Relaxation rate of a birth–death process with self-repressed production

A count n = 0, 1, 2, … rises by one at rate b(n) = 10/(n + 1) (self-repressed production) and falls by one at rate d(n) = 0.5n + 2n/(n + 2) (decay + Michaelis–Menten removal). Bound the generator's gap Δ, with no cut-off on n.

Bounds are rounded outwards (lower ones down, upper ones up), and the constant B in Hardy's inequality is rounded up. Percentages come from the printed bounds.

For any observable f, the differences f(n+1) − f(n) decay under a tridiagonal matrix whose row n is −d(n), a(n) = b(n) + d(n+1), −b(n+1). Constants drop out, so its lowest level is Δ. A positive trial vector with successive ratios v(n) gives Chen's Barta-type bound Δ ≥ inf κ(n), κ = a(n) − d(n)/v(n−1) − b(n+1)v(n).
With v = 1, κ = (n³ + 6n² + 39n + 74)/[2(n + 2)(n + 1)(n + 3)], and runs 37/6, 2.5, 23/15, 17/15, 13/14, 17/21, …. Its infimum is the limit n → ∞, so Δ ≥ 1/2.
With v = 5/4, κ = (n⁴ + 15n³ + 32n² + 113n + 295)/[10(n + 2)(n + 1)(n + 3)], and runs 59/12, 1.9, 1.31, 88/75, 33/28, 26/21, …. Its least value is at n = 3, so Δ ≥ 88/75.

From π(n+1)/π(n) = b(n)/d(n+1), the equilibrium π runs 0.011, 0.093, 0.232, 0.286, 0.215, 0.109, 0.040, 0.011, 0.0026, …, with median 3. Hardy's inequality gives Δ ≥ 1/(4B), where B is the largest product of a tail's probability and the resistance Σ1/(πb) between it and the median. From the unrounded π, the largest on each side are 0.3352 × 1.295 for n ≤ 2 and 0.1642 × 3.729 for n ≥ 5. So Δ ≥ 1/(4 × 0.613) ≥ 0.407.

To force κ ≥ x, take p(n) = b(n+1)v(n) from the pivots p(n) = a(n) − x − b(n)d(n)/p(n−1):
n | b | d | a | p at x = 1.28, rounded down | at 1.29, up
0 | 10 | 0 | 67/6 | 9.886 | 9.877
1 | 5 | 7/6 | 7 | 5.129 | 5.12
2 | 10/3 | 2 | 181/30 | 3.453 | 3.442
3 | 2.5 | 2.7 | 35/6 | 2.598 | 2.583
4 | 2 | 10/3 | 83/14 | 2.082 | 2.058
5 | 5/3 | 55/14 | 37/6 | 1.741 | 1.696
6 | 10/7 | 4.5 | 817/126 | 1.511 | 1.404
7 | 1.25 | 91/18 | 6.85 | – | 1.059
8 | 10/9 | 5.6 | 1435/198 | – | 0.08192
9 | 1 | 135/22 | 23/3 | – | −68.53
As p(6) ≥ (6/5)b(7), continue with v = 6/5. Then κ(7 + j) − 1.28 ≥ (25j⁴ + 716j³ + 6357j² + 17722j + 5120)/[300(j + 9)(j + 8)(j + 10)] ≥ 0, so Δ ≥ 1.28. The pivot −68.53 shows that a finite block has a level at or below 1.29, so Δ ≤ 1.29.

The same two tests, with x optimized:
pivots kept | tail v | Δ ≥ | Δ ≤ | width over the best upper bound | seconds
2 | 5/4 | 1.17 | 5.90 | 369% | 0.1
4 | 4/3 | 1.206 | 2.39 | 92% | 0.1
6 | 11/9 | 1.2745 | 1.51 | 18% | 0.1
7 | 6/5 | 1.2815 | 1.365 | 6.5% | 0.1
9 | 7/6 | 1.28319 | 1.2898 | 0.52% | 0.1
11 | 9/8 | 1.28335 | 1.28357 | 0.017% | 0.1
13 | 10/9 | 1.28335 | 1.28336 | <0.001% | 0.1

So 1.28335 ≤ Δ ≤ 1.28336, a width of under 0.001% of the upper bound. Hardy reaches 32% of that bound, and v = 5/4 reaches 91%. The test function n has ⟨b⟩/Var n ≈ 2.746/1.955, about 1.09 times that bound (uncertified).